When does the finite-range well (1 − r²)²/r first bind in four dimensions, ℓ = 0? Pointwise and averaged bounds

Take H = −∇² − g v(r) (ħ = 1, mass ½) in the continuum in four dimensions, with v(r) = (1 − r²)²/r for r < 1 and v = 0 beyond. Bound states with ℓ = 0 appear at g = g₁, g₂, …. Write the radial function at zero energy as f, and bound g₁ by iterating from f₀ = 1 − 2r/3. Compare the start 1 − r⁴/3, and the case of ℓ = 1.

Bounds are rounded outwards (lower ones down, upper ones up), and Temple's parameter ρ is rounded down. Errors and gaps come from the printed numbers.

Let h = Gf be the bounded solution of −h″ − 3h′/r = v f on r ≤ 1 with h′(1) = −2h(1), which joins on to the radial function 1/r² outside. G has a positive kernel and eigenvalues 1/gⱼ, so g₁ lies between the extremes of f/Gf for any positive f (Collatz–Wielandt). Put fₙ₊₁ = Gfₙ.

v f₀ = 1/r − 2/3 − 2r + 4r²/3 + r³ − 2r⁴/3
f₁ = 19/90 − r/3 + r²/12 + 2r³/15 − r⁴/18 − r⁵/35 + r⁶/72
f₀/f₁ has its minimum 1/(19/90) = 90/19 ≈ 4.7368 at r = 0, and has its maximum (1/3)/(61/2520) = 840/61 ≈ 13.770 at r = 1.
v f₁ = 19/(90r) − 1/3 − 61r/180 + 4r²/5 − r³/90 − 22r⁴/35 + 5r⁵/24 + 4r⁶/21 − r⁷/12 − r⁸/35 + r⁹/72
f₂ = 2329/69300 − 19r/270 + r²/24 + 61r³/2700 − r⁴/30 + r⁵/3150 + 11r⁶/840 − 5r⁷/1512 − r⁸/420 + r⁹/1188 + r¹⁰/4200 − r¹¹/10296
f₁/f₂ has its minimum (19/90)/(2329/69300) = 14630/2329 ≈ 6.2817 at r = 0, and has its maximum (61/2520)/(15517/5405400) = 130845/15517 ≈ 8.4324 at r = 1. Then f₃ and f₄ are found in the same way, but not written out.

G is symmetric, so aᵢ₊ⱼ = ∫₀¹ r³ v fᵢ fⱼ dr depends only on i + j, and each aₖ/aₖ₊₁ is a Rayleigh quotient above g₁.
a₀ = 1/3 − 1/3 − 14/45 + 4/9 + 1/63 − 1/6 + 4/81 = 181/5670 ≈ 0.03192240
a₁ = 32041/8108100 ≈ 0.003951727, a₀/a₁ = 258830/32041 ≈ 8.078087
a₂ ≈ 0.00051548247, a₁/a₂ ≈ 7.666075
a₃ ≈ 0.000068225094, a₂/a₃ ≈ 7.555614
a₄ ≈ 9.0702457×10⁻⁶, a₃/a₄ ≈ 7.521857

Temple's inequality needs a number ρ ≤ g₂. Here Tr G = ∫₀¹ r v dr/2 = 4/15 ≈ 0.26667, so g₁ ≤ a₁/a₂ ≤ 7.667 gives g₂ ≥ 1/(4/15 − 1/7.667) ≥ 7.34, which is no use, being below g₁. Likewise Tr G² = 13/630 ≈ 0.020635 gives g₂ ≥ 16.6. With ρ = 16.6, g₁ ≥ (ρaₖ₊₁ − aₖ)/(ρaₖ₊₂ − aₖ₊₁) if the numerator is positive, and k = 0 gives about 0.0336763/0.00460528. The row for fₙ gives the extremes of fₙ₋₁/fₙ, and then Temple's lower and Rayleigh's upper bound from the unrounded moments up to a₂ₙ, each pair with its relative gap.

iterate | least ratio | greatest | gap/g₁ | Temple | Rayleigh | gap/g₁
f₁ | 4.73 | 13.78 | 121% | 7.31 | 7.67 | 4.8%
f₂ | 6.28 | 8.44 | 29% | 7.493 | 7.522 | 0.39%
f₃ | 7.01 | 7.76 | 10% | 7.5044 | 7.5074 | 0.040%
f₄ | 7.32 | 7.581 | 3.5% | 7.50546 | 7.50580 | 0.0045%

A validated node count gives 7.505594 < g₁ < 7.505595, and g₂ ≈ 22.27. Measured from the middle of that interval, the last step divided the least ratio's error by 2.7 and Rayleigh's by 8.8. Knowing g₂ ≥ 22.2 would raise Temple's bound at f₂ to 7.5045, and cut its error from 0.17% to 0.015%.

Starting instead from f₀ = 1 − r⁴/3:
v f₀ = 1/r − 2r + 2r³/3 + 2r⁵/3 − r⁷/3
f₁ = 248/945 − r/3 + 2r³/15 − 2r⁵/105 − 2r⁷/189 + r⁹/297
f₀/f₁ has its minimum 1/(248/945) = 945/248 ≈ 3.8105 at r = 0, and has its maximum (2/3)/(376/10395) = 3465/188 ≈ 18.431 at r = 1. Indeed f₀ − (945/248)f₁ = r(10395 − 4158r² − 2728r³ + 594r⁴ + 330r⁶ − 105r⁸)/8184 ≥ 0.
v f₁ = 248/(945r) − 1/3 − 496r/945 + 4r²/5 + 248r³/945 − 13r⁴/21 + 152r⁶/945 + 19r⁸/3465 − 4r¹⁰/231 + r¹²/297
f₂ = 13967/311850 − 248r/2835 + r²/24 + 496r³/14175 − r⁴/30 − 248r⁵/33075 + 13r⁶/1008 − 19r⁸/9450 − 19r¹⁰/415800 + r¹²/9702 − r¹⁴/66528
f₁/f₂ has its minimum (248/945)/(13967/311850) = 81840/13967 ≈ 5.8595 at r = 0, and has its maximum (376/10395)/(28393/6985440) = 252672/28393 ≈ 8.8991 at r = 1.
a₀ = 1/3 − 2/5 + 1/21 + 4/27 − 5/99 − 2/117 + 1/135 = 3104/45045 ≈ 0.06890887
a₁ = 77191/9823275 ≈ 0.007857970, a₀/a₁ = 8799840/1003483 ≈ 8.769297
a₂ ≈ 0.00100266238, a₁/a₂ ≈ 7.837105
So a₁/a₂ gives g₁ ≤ 7.84, an error of 4.5% instead of 2.2%, and f₁/f₂ lies between 5.85 and 8.90, a gap of 41% instead of 29%.

For ℓ = 1, the radial function is r f, −h″ − 5h′/r = v f with h′(1) = −4h(1), and aᵢ₊ⱼ = ∫₀¹ r⁵ v fᵢ fⱼ dr. From f₀ = 1 − 4r/5:
v f₀ = 1/r − 4/5 − 2r + 8r²/5 + r³ − 4r⁴/5
f₁ = 1/10 − r/5 + r²/15 + 2r³/21 − r⁴/20 − r⁵/45 + r⁶/75
f₀/f₁ has its minimum 1/(1/10) = 10 at r = 0, and has its maximum (1/5)/(19/6300) = 1260/19 ≈ 66.316 at r = 1.
v f₁ = 1/(10r) − 1/5 − 2r/15 + 52r²/105 − r³/12 − 26r⁴/63 + 9r⁵/50 + 44r⁶/315 − 23r⁷/300 − r⁸/45 + r⁹/75
f₂ = 191/27720 − r/50 + r²/60 + 2r³/315 − 13r⁴/840 + r⁵/540 + 13r⁶/1890 − 9r⁷/3850 − 11r⁸/7560 + 23r⁹/35100 + r¹⁰/6300 − r¹¹/12375
f₁/f₂ has its minimum (1/10)/(191/27720) = 2772/191 ≈ 14.513 at r = 0, and has its maximum (19/6300)/(907/9009000) = 27170/907 ≈ 29.956 at r = 1.
a₀ = 1/5 − 4/15 − 34/175 + 2/5 − 7/225 − 4/25 + 16/275 = 106/17325 ≈ 0.006118326
a₁ = 3019/13513500 ≈ 0.0002234062, a₀/a₁ = 82680/3019 ≈ 27.38655
a₂ ≈ 9.282640×10⁻⁶, a₁/a₂ = 6825959/283622 ≈ 24.06710
a₃ ≈ 4.048983×10⁻⁷, a₂/a₃ ≈ 22.92586
a₄ ≈ 1.802941×10⁻⁸, a₃/a₄ ≈ 22.45766
Tr G³ = 6109/56756700 ≈ 0.00010763 and g₁ ≤ a₁/a₂ ≤ 24.07 allow ρ = 30.3. Temple's quotient at f₂ is about (2.98578×10⁻⁶)/(1.41393×10⁻⁷), so the moments give 21.11 ≤ g₁ ≤ 22.46, while f₁/f₂ lies between 14.5 and 30.0. These gaps are 6.1% and 70% of the node count's g₁ ≈ 22.06.